Anticommuting sets for eight Majorana fermions with ten couplings

The γᵢ are Hermitian, with γᵢγⱼ + γⱼγᵢ = 2δᵢⱼ, and act on 16 states, of both fermion parities. A string is a Hermitian product such as iγ₁γ₂, and squares to 1. Enclose the lowest eigenvalue E₀ of
  (a) H = iγ₆γ₇ + 2γ₁γ₂γ₃γ₈ + γ₁γ₂γ₄γ₅ + 3γ₁γ₂γ₆γ₇ + 3γ₁γ₂γ₇γ₈ + 2γ₁γ₄γ₅γ₇ + 3γ₁γ₅γ₇γ₈ − 2γ₂γ₄γ₅γ₆ − 3γ₃γ₅γ₆γ₈ − 2γ₃γ₅γ₇γ₈
  (b) H = 2iγ₆γ₇ − 2γ₁γ₂γ₃γ₈ − 2γ₁γ₂γ₄γ₅ − 2γ₁γ₂γ₆γ₇ − 3γ₁γ₂γ₇γ₈ + γ₁γ₄γ₅γ₇ + 3γ₁γ₅γ₇γ₈ − 3γ₂γ₄γ₅γ₆ + 2γ₃γ₅γ₆γ₈ + γ₃γ₅γ₇γ₈

Bounds are rounded outwards (lower ones down, upper ones up). Percentages come from the rounded numbers as printed.

(a) Giving each term its own lowest eigenvalue, E₀ ≥ −22. These terms anticommute:
  iγ₆γ₇ with γ₁γ₂γ₇γ₈, γ₁γ₄γ₅γ₇, γ₁γ₅γ₇γ₈, γ₂γ₄γ₅γ₆, γ₃γ₅γ₆γ₈, γ₃γ₅γ₇γ₈
  γ₁γ₂γ₃γ₈ with γ₁γ₂γ₇γ₈, γ₁γ₄γ₅γ₇, γ₂γ₄γ₅γ₆
  γ₁γ₂γ₄γ₅ with γ₁γ₄γ₅γ₇, γ₂γ₄γ₅γ₆, γ₃γ₅γ₆γ₈, γ₃γ₅γ₇γ₈
  γ₁γ₂γ₆γ₇ with γ₁γ₂γ₇γ₈, γ₃γ₅γ₆γ₈, γ₃γ₅γ₇γ₈
  γ₁γ₂γ₇γ₈ with γ₁γ₅γ₇γ₈, γ₂γ₄γ₅γ₆, γ₃γ₅γ₆γ₈
  γ₁γ₄γ₅γ₇ with γ₁γ₅γ₇γ₈, γ₃γ₅γ₆γ₈
  γ₁γ₅γ₇γ₈ with γ₂γ₄γ₅γ₆, γ₃γ₅γ₇γ₈
  γ₂γ₄γ₅γ₆ with γ₃γ₅γ₇γ₈
  γ₃γ₅γ₆γ₈ with γ₃γ₅γ₇γ₈
A sum Σ aP of mutually anticommuting strings squares to Σ a², so it is at least −√(Σ a²). Splitting the terms into such groups,
  −2γ₂γ₄γ₅γ₆ + iγ₆γ₇ + 3γ₁γ₅γ₇γ₈ − 2γ₃γ₅γ₇γ₈ ≥ −√(4 + 1 + 9 + 4) = −3√2
  2γ₁γ₄γ₅γ₇ + 2γ₁γ₂γ₃γ₈ ≥ −√(4 + 4) = −2√2
  3γ₁γ₂γ₆γ₇ − 3γ₃γ₅γ₆γ₈ + 3γ₁γ₂γ₇γ₈ ≥ −√(9 + 9 + 9) = −3√3
  γ₁γ₂γ₄γ₅ ≥ −1
and E₀ ≥ −1 − 5√2 − 3√3 ≥ −13.2673.

Putting a = ⟨P⟩ gives Σ⟨P⟩² ≤ 1 on any such set. These inequalities can be added with weights, even where the sets overlap. The weighted sets
  2 × {γ₁γ₂γ₃γ₈, γ₁γ₄γ₅γ₇}
  3 × {γ₁γ₂γ₄γ₅, γ₁γ₄γ₅γ₇, γ₃γ₅γ₆γ₈}
  7 × {γ₁γ₂γ₆γ₇, γ₁γ₂γ₇γ₈, γ₃γ₅γ₆γ₈}
  2 × {γ₁γ₂γ₃γ₈, γ₁γ₂γ₇γ₈, γ₂γ₄γ₅γ₆}
  6 × {iγ₆γ₇, γ₁γ₅γ₇γ₈, γ₂γ₄γ₅γ₆, γ₃γ₅γ₇γ₈}
add up to 6⟨iγ₆γ₇⟩² + 4⟨γ₁γ₂γ₃γ₈⟩² + 3⟨γ₁γ₂γ₄γ₅⟩² + 7⟨γ₁γ₂γ₆γ₇⟩² + 9⟨γ₁γ₂γ₇γ₈⟩² + 5⟨γ₁γ₄γ₅γ₇⟩² + 6⟨γ₁γ₅γ₇γ₈⟩² + 8⟨γ₂γ₄γ₅γ₆⟩² + 10⟨γ₃γ₅γ₆γ₈⟩² + 6⟨γ₃γ₅γ₇γ₈⟩² ≤ 20. By Cauchy–Schwarz, with each squared coupling divided by its coefficient in that sum,
  ⟨H⟩² ≤ 20·(1/6 + 4/4 + 1/3 + 9/7 + 9/9 + 4/5 + 9/6 + 4/8 + 9/10 + 4/6) = 3424/21,
so E₀ ≥ −12.7691.

For an upper bound, start from the state with iγ₁γ₂ = iγ₄γ₅ = iγ₆γ₇ = iγ₃γ₈ = −1. With c = cos θ and s = sin θ, U = exp(iθG/2) has U†PU = cP + i·sPG if P anticommutes with G. Apply U in turn for
  G = γ₁γ₅γ₆γ₈, c₁ = 3/5, s₁ = −4/5
  G = iγ₁γ₂γ₃γ₄γ₆γ₈, c₂ = 4/5, s₂ = −3/5
  G = iγ₃γ₇, c₃ = 40/41, s₃ = 9/41
  G = iγ₁γ₂γ₃γ₄γ₇γ₈, c₄ = 24/25, s₄ = −7/25
Only products of the fixed strings have nonzero means in the starting state, so ⟨iγ₆γ₇⟩ = −c₁c₂c₃c₄ = −2304/5125, ⟨γ₁γ₂γ₃γ₈⟩ = −c₃ = −40/41, ⟨γ₁γ₂γ₄γ₅⟩ = −c₂c₄ = −96/125, ⟨γ₁γ₂γ₆γ₇⟩ = −c₂c₃c₄ = −768/1025, ⟨γ₁γ₂γ₇γ₈⟩ = −s₃ = −9/41, ⟨γ₁γ₄γ₅γ₇⟩ = s₁s₂s₃c₄ = 2592/25625, ⟨γ₁γ₅γ₇γ₈⟩ = s₁c₃c₄ = −768/1025, ⟨γ₂γ₄γ₅γ₆⟩ = 0, ⟨γ₃γ₅γ₆γ₈⟩ = −s₂c₃ = 24/41, ⟨γ₃γ₅γ₇γ₈⟩ = −c₂s₄ = 28/125. This gives ⟨H⟩ = −2304/5125 + 2·(−40/41) − 96/125 + 3·(−768/1025) + 3·(−9/41) + 2·(2592/25625) + 3·(−768/1025) − 3·(24/41) − 2·(28/125) ≤ −10.3247.

Hence −12.7691 ≤ E₀ ≤ −10.3247, a gap of 24% of the trial energy's depth below the spectrum's mean (at 0). Numerically (uncertified) E₀ ≈ −10.6142, so the lower bound has 88% of the slack. In the numerical ground state the sets have Σ⟨P⟩² ≈ 0.93, 0.90, 0.93, 0.98, 0.94. Equality in the bound would need, among other things, ⟨γ₁γ₄γ₅γ₇⟩ ≈ −0.63, ⟨γ₁γ₂γ₇γ₈⟩ ≈ −0.52 and ⟨γ₂γ₄γ₅γ₆⟩ ≈ 0.39, where that state has 0.10, −0.24 and 0.02.

(b) Term by term, E₀ ≥ −21. Grouping the terms,
  −3γ₂γ₄γ₅γ₆ + 2iγ₆γ₇ − 3γ₁γ₂γ₇γ₈ + 3γ₁γ₅γ₇γ₈ ≥ −√(9 + 4 + 9 + 9) = −√31
  γ₁γ₄γ₅γ₇ − 2γ₁γ₂γ₃γ₈ ≥ −√(1 + 4) = −√5
  −2γ₁γ₂γ₆γ₇ + 2γ₃γ₅γ₆γ₈ + γ₃γ₅γ₇γ₈ ≥ −√(4 + 4 + 1) = −3
  −2γ₁γ₂γ₄γ₅ ≥ −2
and E₀ ≥ −5 − √5 − √31 ≥ −12.8039.

The weighted sets
  1 × {γ₁γ₂γ₄γ₅, γ₁γ₄γ₅γ₇, γ₃γ₅γ₆γ₈}
  1 × {γ₁γ₂γ₆γ₇, γ₁γ₂γ₇γ₈, γ₃γ₅γ₆γ₈}
  1 × {γ₁γ₂γ₃γ₈, γ₁γ₂γ₇γ₈, γ₂γ₄γ₅γ₆}
  1 × {iγ₆γ₇, γ₁γ₂γ₇γ₈, γ₁γ₅γ₇γ₈, γ₂γ₄γ₅γ₆}
  1 × {iγ₆γ₇, γ₁γ₅γ₇γ₈, γ₂γ₄γ₅γ₆, γ₃γ₅γ₇γ₈}
add up to 2⟨iγ₆γ₇⟩² + ⟨γ₁γ₂γ₃γ₈⟩² + ⟨γ₁γ₂γ₄γ₅⟩² + ⟨γ₁γ₂γ₆γ₇⟩² + 3⟨γ₁γ₂γ₇γ₈⟩² + ⟨γ₁γ₄γ₅γ₇⟩² + 2⟨γ₁γ₅γ₇γ₈⟩² + 3⟨γ₂γ₄γ₅γ₆⟩² + 2⟨γ₃γ₅γ₆γ₈⟩² + ⟨γ₃γ₅γ₇γ₈⟩² ≤ 5. By Cauchy–Schwarz,
  ⟨H⟩² ≤ 5·(4/2 + 4 + 4 + 4 + 9/3 + 1 + 9/2 + 9/3 + 4/2 + 1) = 285/2,
so E₀ ≥ −√570/2 ≥ −11.9374.

For an upper bound, start from the state with γ₁γ₂γ₄γ₅ = γ₁γ₂γ₆γ₇ = γ₁γ₂γ₃γ₈ = 1, γ₁γ₅γ₇γ₈ = −1. Apply U in turn for
  G = iγ₂γ₇, c₁ = 15/17, s₁ = −8/17
  G = iγ₁γ₂γ₃γ₄γ₆γ₈, c₂ = 15/17, s₂ = −8/17
  G = γ₁γ₅γ₆γ₈, c₃ = 15/17, s₃ = 8/17
Then ⟨iγ₆γ₇⟩ = −c₁s₃ = −120/289, ⟨γ₁γ₂γ₃γ₈⟩ = c₁ = 15/17, ⟨γ₁γ₂γ₄γ₅⟩ = c₁c₂ = 225/289, ⟨γ₁γ₂γ₆γ₇⟩ = c₂ = 15/17, ⟨γ₁γ₂γ₇γ₈⟩ = s₁s₂ = 64/289, ⟨γ₁γ₄γ₅γ₇⟩ = s₁ = −8/17, ⟨γ₁γ₅γ₇γ₈⟩ = −c₁c₃ = −225/289, ⟨γ₂γ₄γ₅γ₆⟩ = −s₁c₂ = 120/289, ⟨γ₃γ₅γ₆γ₈⟩ = c₁s₂c₃ = −1800/4913, ⟨γ₃γ₅γ₇γ₈⟩ = 0. This gives ⟨H⟩ = 2·(−120/289) − 2·(15/17) − 2·(225/289) − 2·(15/17) − 3·(64/289) − 8/17 + 3·(−225/289) − 3·(120/289) + 2·(−1800/4913) ≤ −11.3659.

Hence −11.9374 ≤ E₀ ≤ −11.3659, a gap of 5.0% of the trial energy's depth below the spectrum's mean (at 0). Numerically E₀ ≈ −11.5610, so the lower bound has 66% of the slack. In the ground state the sets have Σ⟨P⟩² ≈ 0.98, 0.98, 0.99, 0.98, 0.89. Equality in the bound would need, among other things, ⟨γ₃γ₅γ₇γ₈⟩ ≈ −0.42, ⟨γ₁γ₂γ₇γ₈⟩ ≈ 0.42 and ⟨γ₁γ₂γ₄γ₅⟩ ≈ 0.84, where that state has −0.15, 0.33 and 0.77.